Temple's bound for H₈⁷⁺ as a piece of the face-centred cubic lattice

Nuclei 1–8, each of charge 1, are fixed at (0,0,0), (0,1,1), (0,2,0), (0,2,2), (1,1,0), (1,1,2), (2,1,1) and (2,2,2), in units of 1.5/√2. An electron in ℝ³, at distances r₁, …, r₈ from them, has H = −½Δ − 1/r₁ − … − 1/r₈ in atomic units. We enclose its ground energy E from a trial function's mean ⟨H⟩ and variance σ².

Bounds are rounded outwards (lower ones down, upper ones up), and gaps come from the printed numbers. Each basis's ⟨H⟩ and Eckart's numerator are rounded up, and ρ and Eckart's denominator down.

The point group is C₁, and no two sites are equivalent. The distances, which the sums use unrounded, are
site | to 1 | to 2 | to 3 | to 4 | to 5 | to 6 | to 7 | to 8 | others' charge/distance, summed | ⟨H⟩ in its 1s orbital
1 | 0 | 1.5 | 2.12 | 3 | 1.5 | 2.60 | 2.60 | 3.67 | 3.18 | −3.47
2 | 1.5 | 0 | 1.5 | 1.5 | 1.5 | 1.5 | 2.12 | 2.60 | 4.19 | −4.25
3 | 2.12 | 1.5 | 0 | 2.12 | 1.5 | 2.60 | 2.60 | 3 | 3.38 | −3.65
4 | 3 | 1.5 | 2.12 | 0 | 2.60 | 1.5 | 2.60 | 2.12 | 3.38 | −3.65
5 | 1.5 | 1.5 | 1.5 | 2.60 | 0 | 2.12 | 1.5 | 2.60 | 3.91 | −4.04
6 | 2.60 | 1.5 | 2.60 | 1.5 | 2.12 | 0 | 1.5 | 1.5 | 3.91 | −4.04
7 | 2.60 | 2.12 | 2.60 | 2.60 | 1.5 | 1.5 | 0 | 1.5 | 3.63 | −3.83
8 | 3.67 | 2.60 | 3 | 2.12 | 2.60 | 1.5 | 1.5 | 0 | 3.18 | −3.47

If ρ is at most the next level, then ⟨(H−E)(H−ρ)⟩ ≥ 0, so E ≥ ⟨H⟩ − σ²/(ρ − ⟨H⟩) once ⟨H⟩ < ρ. Birman–Schwinger with N Sturmian shells on each of the 8 sites and a bounded tail certifies these floors under the first three levels:
N | lowest | second | third | time
2 | −6.01 | −5.78 | −5.68 | 30 ms
4 | −4.94 | −4.21 | −4.00 | 90 ms
6 | −4.90 | −4.10 | −3.90 | 0.5 s
7 | −4.886 | −4.091 | −3.883 | 1.3 s
So take ρ = −4.1.

As a first trial function u, add up
−e^(−0.2r₁²) + 2e^(−1.5r₁²);
2e^(−0.2r₂²) + 10e^(−1.5r₂²);
−e^(−0.2r₃²) + 3e^(−1.5r₃²);
−e^(−0.2r₄²) + 3e^(−1.5r₄²);
e^(−0.2r₅²) + 7e^(−1.5r₅²);
6e^(−1.5r₆²);
4e^(−1.5r₇²);
2e^(−1.5r₈²).
With T = −½Δ and V = T − H, normalized u has ⟨T⟩ = 1.114, ⟨V⟩ = 5.745, ‖Tu‖² = 3.14, 2⟨Tu,Vu⟩ = 15.11 and ⟨V²⟩ = 35.11. So ⟨H⟩ is in [−4.632, −4.631] and σ² = ‖Hu‖² − ⟨H⟩² ≈ 3.14 − 15.11 + 35.11 − 21.45, from unrounded integrals, is at most 1.70, which gives E ≥ −4.632 − 1.70/0.531 ≥ −7.84.

Now give each site Gaussians with exponents 0.04×2.5ʲ, j = 0–31 for s, 1–10 for p, 1–6 for d and 2–4 for f; the interval integrals take 39 s. Temple uses the Ritz vector, and Lehmann's bound is Temple's maximized over the basis, which grows in j or in angular momentum, whichever gives the smaller σ². The split is the percentage of σ² within 0.1 of a site, from 0.1 to 1, and beyond 1 (uncertified).
basis | size | ⟨H⟩ | σ² ≤ | split | Temple | Lehmann | its gap/(−E)
s, j≤3 | 32 | −4.743 | 1.05 | 33/52/15 | −6.38 | −6.31 | 32%
s, j≤6 | 56 | −4.794 | 0.623 | 54/32/14 | −5.70 | −5.64 | 17%
s, j≤10 | 88 | −4.796 | 0.314 | 23/49/28 | −5.25 | −5.22 | 8.7%
sp, j≤10 | 328 | −4.8755 | 0.0768 | 87/8/5 | −4.975 | −4.971 | 2.0%
sp, j≤15 | 368 | −4.8755 | 0.0167 | 43/34/23 | −4.898 | −4.895 | 0.40%
spd, j≤15 | 608 | −4.87694 | 0.00735 | 96/3/1 | −4.8865 | −4.8861 | 0.19%
spd, j≤20 | 648 | −4.87694 | 0.00103 | 71/23/6 | −4.8783 | −4.8782 | 0.026%
spd, j≤25 | 688 | −4.876946 | 0.000401 | 27/58/15 | −4.87747 | −4.87732 | 0.0077%
spdf, j≤25 | 856 | −4.876957 | 0.000136 | 58/31/11 | −4.87714 | −4.87712 | 0.0033%
spdf, j≤31 | 904 | −4.8769578 | 6.70×10⁻⁵ | 15/63/22 | −4.877045 | −4.877030 | 0.0015%
In the last row Temple's bound is 6.70×10⁻⁵/0.777 ≈ 8.6×10⁻⁵ under ⟨H⟩, and beats the Sturmian floor −4.886.

Raising the top exponent from 37253 to 3.6×10⁶ divides σ² by 7.1 and lifts Temple's bound by 0.0082, while the unrounded ⟨H⟩ moves by 7×10⁻⁹. A missing cusp costs variance in proportion to (charge × ψ)² at the site. The best ψ has |ψ| = 0.15 at {1}, |ψ| = 0.53 at {2}, |ψ| = 0.21 at {3}, |ψ| = 0.20 at {4}, |ψ| = 0.38 at {5}, |ψ| = 0.37 at {6}, |ψ| = 0.26 at {7} and |ψ| = 0.13 at {8}, which, counting every site, predicts shares of 3%, 37%, 6%, 6%, 19%, 18%, 9% and 2% (rounded to total 100%); within 0.1 of the sites, the row spd, j≤15 has 3%, 37%, 6%, 5%, 20%, 18%, 9% and 2% (rounded to total 100%).

Leaving out some of the 904 functions moves the two unrounded bounds as follows:
left out | ⟨H⟩ rises by | Lehmann falls by
j>10 | 6.6×10⁻⁶ | 0.084
exponents up to 0.1 | 5.9×10⁻⁸ | 1.4×10⁻⁶
p | 0.0016 | 0.025
d | 0.00068 | 0.0046
f | 1.1×10⁻⁵ | 0.00020
those on {1} | 0.0010 | 0.0057
those on {2} | 0.0079 | 0.066
those on {3} | 0.0017 | 0.0092
those on {4} | 0.0017 | 0.014
those on {5} | 0.0039 | 0.022
those on {6} | 0.0050 | 0.013
those on {7} | 0.0026 | 0.013
those on {8} | 0.00069 | 0.0028

The second level's floor from N = 2, −5.78, is under E itself and can't serve as ρ. With ρ = −4.21 from N = 4, Temple's last gap would be 0.00010 in place of 8.6×10⁻⁵. Lehmann's method with two levels under ρ = −3.89 gives E ≥ −4.877015. Its floor for the second level, with the second Ritz value, puts that level in [−4.07696, −4.07666], which is [0.79999, 0.80036] above E. By Eckart's inequality, at most (⟨H⟩ − E)/(ρ − E) ≤ 5.8×10⁻⁵/0.777 ≤ 7.5×10⁻⁵ of the last Ritz vector's squared norm lies outside the true state. Altogether −4.877015 ≤ E ≤ −4.8769578.